Is there a complete gap above band 2 of a rectangular lattice with plane group pg?

An atom in the infinite continuum has H = −∇² + V with

V = 6 sin x sin y + 5 sin x cos y − 5 sin 2x cos y.

The coordinates are the phases bᵢ·r of the cell's reciprocal basis, so ∇² = ∂x² + 2∂y², with energies in units of ħ²b₁²/2m. Reciprocal vectors G = (h, j) have integer entries, and |G|² = h² + 2j². Bound Δ = min E₃(k) − max E₂(k), over the whole Brillouin zone of the primitive cell.

Bounds are rounded outwards (lower ones down, upper ones up), and squared distances are rounded up. Percentages and bounds on Δ come from the printed numbers, unless marked “before rounding” or “by slope”.

Term by term V ≥ −(6×1 + 5×1 + 5×1) = −16, and subdividing the cell proves V ≥ v = −10.2. Treated as separate oscillators (uncertified), the wells give Δ ≈ 5.6.

well at (in units of π) | per primitive cell | V | curvatures κ | quanta √(2κ) | lowest level
(1.32, 0.17) | 2 | −10.1 | 15.7, 26.2 | 5.60, 7.24 | −3.7

Symmetry and time reversal leave 1/4 of the zone, a quadrilateral with corners Γ = (0, 0), X = (1/2, 0), Y = (0, 1/2) and S = (1/2, 1/2), where |k|² ≤ 3/4. Plane waves up to a cutoff give upper bounds. On the rest H(k) ≥ d(G) = (|G| − |k|max)² − 10.2. If every d exceeds −0.9, subtracting Σ V|G⟩⟨G|V/(d + 0.9) over them (Schur) gives a lower matrix, whose levels below −0.9 are lower bounds at every k. Where a coarse search puts the edges, the two matrices give:

G² up to | waves | least d | E₂ at Γ | E₃ at Γ
4 | 11 | (√6 − 0.866)² − 10.2 ≈ −7.7 | ≤ −3.12, no lower bound | ≤ 0.21, no lower bound
11 | 27 | (√12 − 0.866)² − 10.2 ≈ −3.4 | ≤ −4.10, no lower bound | ≤ −0.94, no lower bound
22 | 51 | (√24 − 0.866)² − 10.2 ≈ 6.1 | [−4.431, −4.348] | [−1.156, −1.060]
44 | 101 | (√48 − 0.866)² − 10.2 ≈ 26.6 | [−4.37187, −4.37166] | [−1.08829, −1.08813]

With 101 waves, the symmetry points and corners show that Δ ≤ −1.08 + 4.38 = 3.3:

k | levels for V = 0 | lower bands, roughly | E₂ | E₃
Γ | 0, 1 (×2) | −4.5 | [−4.38, −4.37] | [−1.09, −1.08]
X | 1/4 (×2), 9/4 (×6) | −4.4 | [−4.38, −4.37] | [−1.03, −1.02]
Y | 1/2 (×2), 3/2 (×4) | −4.4 | [−4.42, −4.41] | [−0.96, −0.95]
S | 3/4 (×4) | −4.4 | [−4.42, −4.41] | [−0.97, −0.96]

In between, use that H(k) − |k|² is affine in k. Cut the domain into six cells and freeze the two lowest states of each centre. Their top Ritz value is at least E₂ and convex in k, so the corners prove E₂ ≤ −4.28:

corners | top Ritz value there
Γ, (0, 1/4), (1/4, 1/4) | −4.30, −4.36, −4.33
Γ, X, (1/4, 1/4) | −4.28, −4.29, −4.32
(0, 1/4), Y, (1/4, 1/4) | −4.36, −4.34, −4.34
(1/4, 1/4), Y, S | −4.32, −4.32, −4.32
(1/4, 1/4), X, (1/2, 1/4) | −4.33, −4.31, −4.36
(1/4, 1/4), (1/2, 1/4), S | −4.34, −4.36, −4.34

For E₃, cut the domain afresh, and in each cell add to the lower matrix a large multiple of the projector on the centre's two lowest states. That has rank two, so the least eigenvalue μ is still at most E₃. For any point c, μ − |k − c|² is concave in k, so its least value at the corners bounds the whole cell. With rounded entries this gives E₃ ≥ −1.18:

corners | μ there | c | squared distance to c | least difference
Γ, (0, 1/4), (1/4, 1/4) | −1.11, −1.06, −1.06 | (0.09, 0.09) | 0.03, 0.06, 0.08 | −1.14
Γ, X, (1/4, 1/4) | −1.14, −1.07, −1.05 | (0.18, 0.01) | 0.04, 0.11, 0.13 | −1.18
(0, 1/4), Y, (1/4, 1/4) | −1.06, −1.00, −1.06 | (0.12, 0.31) | 0.03, 0.09, 0.03 | −1.09
(1/4, 1/4), Y, S | −1.05, −1.02, −1.03 | (0.26, 0.41) | 0.06, 0.09, 0.08 | −1.11
(1/4, 1/4), X, (1/2, 1/4) | −1.06, −1.05, −1.03 | (0.37, 0.13) | 0.05, 0.06, 0.05 | −1.11
(1/4, 1/4), (1/2, 1/4), S | −1.06, −1.03, −1.01 | (0.34, 0.34) | 0.03, 0.05, 0.08 | −1.09

Conversely, E₂ ≥ −4.37187 at Γ and E₃ ≤ −1.08813 there too, so Δ ≤ 3.28374. The slack is the distance to that, as a share of its size. Now bisect the worst cell repeatedly, each half keeping its parent's bound if that is better. Here the corner values and distances aren't rounded. For comparison, the last column uses only that √(E + 10.2) has slope at most 1 in k, with at least as many cells.

cells | max E₂ ≤ | min E₃ ≥ | Δ ≥ | slack | time | Δ ≥, by slope
2 + 2 | −4.10 | −1.34 | 2.76 | 16% | 42 ms | −2.10
6 + 6 | −4.28 | −1.17 | 3.11 | 5.3% | 0.1 s | 0.31
24 + 24 | −4.352 | −1.089 | 3.263 | 0.63% | 0.6 s | 1.79
100 + 24 | −4.3707 | −1.0889 | 3.2818 | 0.059% | 0.98 s | 2.55
400 + 24 | −4.37166 | −1.08889 | 3.28277 | 0.030% | 2.9 s | 2.93

So 3.28277 ≤ Δ ≤ 3.28374, and the gap is complete. Before rounding, the cutoff's uncertainty in the two levels behind the upper bound makes up 37% of this interval. Discarding the cells whose bounds rule them out puts the maximum within 0.28 of Γ and the minimum within 0.063 of Γ, up to symmetry. The oscillator estimate is about 1.7 times the gap.

The same proof at other depths gives:

V scaled by | max E₂ | min E₃ | Δ
0.25 | [0.22, 0.23] | [0.81, 0.82] | [0.58, 0.60]
0.5 | [−1.13, −1.12] | [0.38, 0.39] | [1.50, 1.52]
0.75 | [−2.69, −2.67] | [−0.25, −0.24] | [2.42, 2.45]
1 | [−4.37187, −4.37166] | [−1.08889, −1.08813] | [3.28277, 3.28374]